Ten s and d bosons between the U(5), O(6) and SU(3) limits: the lowest L = 2 level

In the interacting boson model of a nucleus, ten bosons occupy one s and five d states. With n_d the number of d bosons, d̃_m = (−1)^m d_(−m) and T_k = [d† × d̃] coupled to rank k,
H = 80 n_d − Q·Q + 2 T₃·T₃, Q = d†s + s†d̃ − 0.4 (√7/2) T₂,
in units of the quadrupole strength. Bound E, the lowest energy with angular momentum L = 2.

After allowing for any numerical error, bounds are rounded outwards (lower ones down, upper ones up), and gaps come from the printed numbers. In the pair matrices, diagonal elements are rounded down, and the others away from zero.

Q = 0.6 Q′ + 0.4 Q″ mixes generators of O(6) and SU(3), so Q·Q = 0.6 Q′·Q′ + 0.4 Q″·Q″ − 0.42 T₂·T₂. In the labels σ of O(6) and τ of O(5), Q′·Q′ = σ(σ + 4) − τ(τ + 3), while Q″·Q″ = C/2 − 3L(L + 1)/8 with the SU(3) Casimir C = λ² + μ² + λμ + 3λ + 3μ, and T₂·T₂ = [4n_d(n_d + 5) − 4τ(τ + 3) + L(L + 1)]/14. Also T₃·T₃ = τ(τ + 3)/2 − L(L + 1)/10. So at L = 2, H = f − 0.6 σ(σ + 4) − 0.2 C, with f = 80.6 n_d + 0.12 n_d² + 1.48 τ(τ + 3) − 0.12, and E is at least the sum of the parts' minima. This L allows τ = 1, 2, 4, 5, 7, … with n_d = τ, τ + 2, …, and f is least at n_d = 1, τ = 1. With σ ≤ 10 and C ≤ 20·23 (at λ = 20, μ = 0), E ≥ 86.52 − 84 − 92 ≥ −89.48. The first two parts both conserve τ, and together are tridiagonal in n_d, since σ(σ + 4) = 10·14 − P†P with P = d̃·d̃ − s². At τ = 1 the diagonal is (45.72, 198.28, 361.4, 535.08, 719.32) and the off-diagonal −0.6·(√1008, √1512, √1320, √624), with no eigenvalue below 43.35. Next, τ = 2 has none below 123.67, τ = 4 none below 297.98 and τ = 5 none below 391.84, nor do the remaining τ. So E ≥ 43.35 − 92 ≥ −48.65.

H is also a sum over 45 pairs, once one-body terms are shared among 9 partners. On the pair states (s², d²) of spin 0, (sd, d²) of spin 2 and d² of spin 4, the pair Hamiltonian, rounded so that its lowest eigenvalues can only fall, is [−1.1112, −4.4722; −4.4722, 11.9555], [6.5022, 1.4967; 1.4967, 21.4355] and 18.3555, with lowest eigenvalues ≥ −2.4953, 6.3536 and 18.3555. So E ≥ 45·(−2.4953) ≥ −112.29. Fixing ⟨L·L⟩ = 6 gives −61.80. That optimum is no state, since its unrounded moments give ⟨T₃·T₃⟩ ≈ −0.90.

Squares of one-body operators can't be negative, so they can be subtracted from H first, as can any multiple of L·L − 6, which vanishes in this sector. The best choice, rounded, is O₁†·O₁ + 1.967 (L·L − 6), with O₁ = −0.32 d†s + 2.37 s†d̃ + 0.08 (√7/2) T₂. The pair matrices become [−0.9627, −1.0805; −1.0805, 31.926], [−0.9484, 1.1899; 1.1899, 29.6312] and −0.998, with lowest eigenvalues ≥ −0.9982, −0.9947 and −0.998. So E ≥ 45·(−0.9982) ≥ −44.92. Unrounded, the bound is −44.91. Reoptimized, it falls to −56.17 without the squares of rank 2, while any other one kind can be left out to these digits.

The lowest L = 2 states of the three symmetry limits, and diagonalization (189 states), give upper bounds. The relaxations' moments are uncertified.
source | bound on E | ⟨n_d⟩ | ⟨n_d²⟩ | ⟨Q·Q⟩ | ⟨T₃·T₃⟩
U(5) vibrator | ≤ 18.53 | 1.00 | 1.00 | 64.28 | 1.40
O(6) γ-soft rotor | ≤ 205.44 | 4.27 | 20.96 | 139.19 | 1.40
SU(3) rotor | ≤ 370.55 | 6.37 | 42.96 | 151.94 | 6.51
diagonalization | ≤ 11.12 | 1.10 | 1.42 | 80.03 | 1.42
with squares (20 ms) | ≥ −44.91 | 0.23 | 1.64 | 63.89 | 0.31
pairs and L·L (20 ms) | ≥ −61.80 | 0.45 | 4.50 | 96.02 | −0.90
So −44.91 ≤ E ≤ 11.12, with the lower bound from the unrounded squares, which aren't printed. Relative to the quadrupole energy 80.03, the gaps are 126% for the separate Casimirs, 75% for the tridiagonal bound, 91% for pairs with ⟨L·L⟩ fixed and 70% with squares. Those last two fix only the mean of L·L, and mixing 1/70 of the true L = 20 level into the L = 0 one meets that at the energy (1/70)·826.00 + (69/70)·(−56.64) ≈ −44.03, which no positivity condition could exclude.

Two lower bounds and the upper bound, for even L up to 8:
L | tridiagonal | with squares | E ≤
0 | −124.20 | −56.70 | −56.64
2 | −48.65 | −44.91 | 11.12
4 | 31.39 | −17.36 | 83.69
6 | 115.85 | 26.03 | 161.01
8 | 204.66 | 86.59 | 242.96
E(2) − E(0) lies between 11.73 and 67.82, and the ratio [E(4) − E(0)]/[E(2) − E(0)] between 1.29 and 11.97.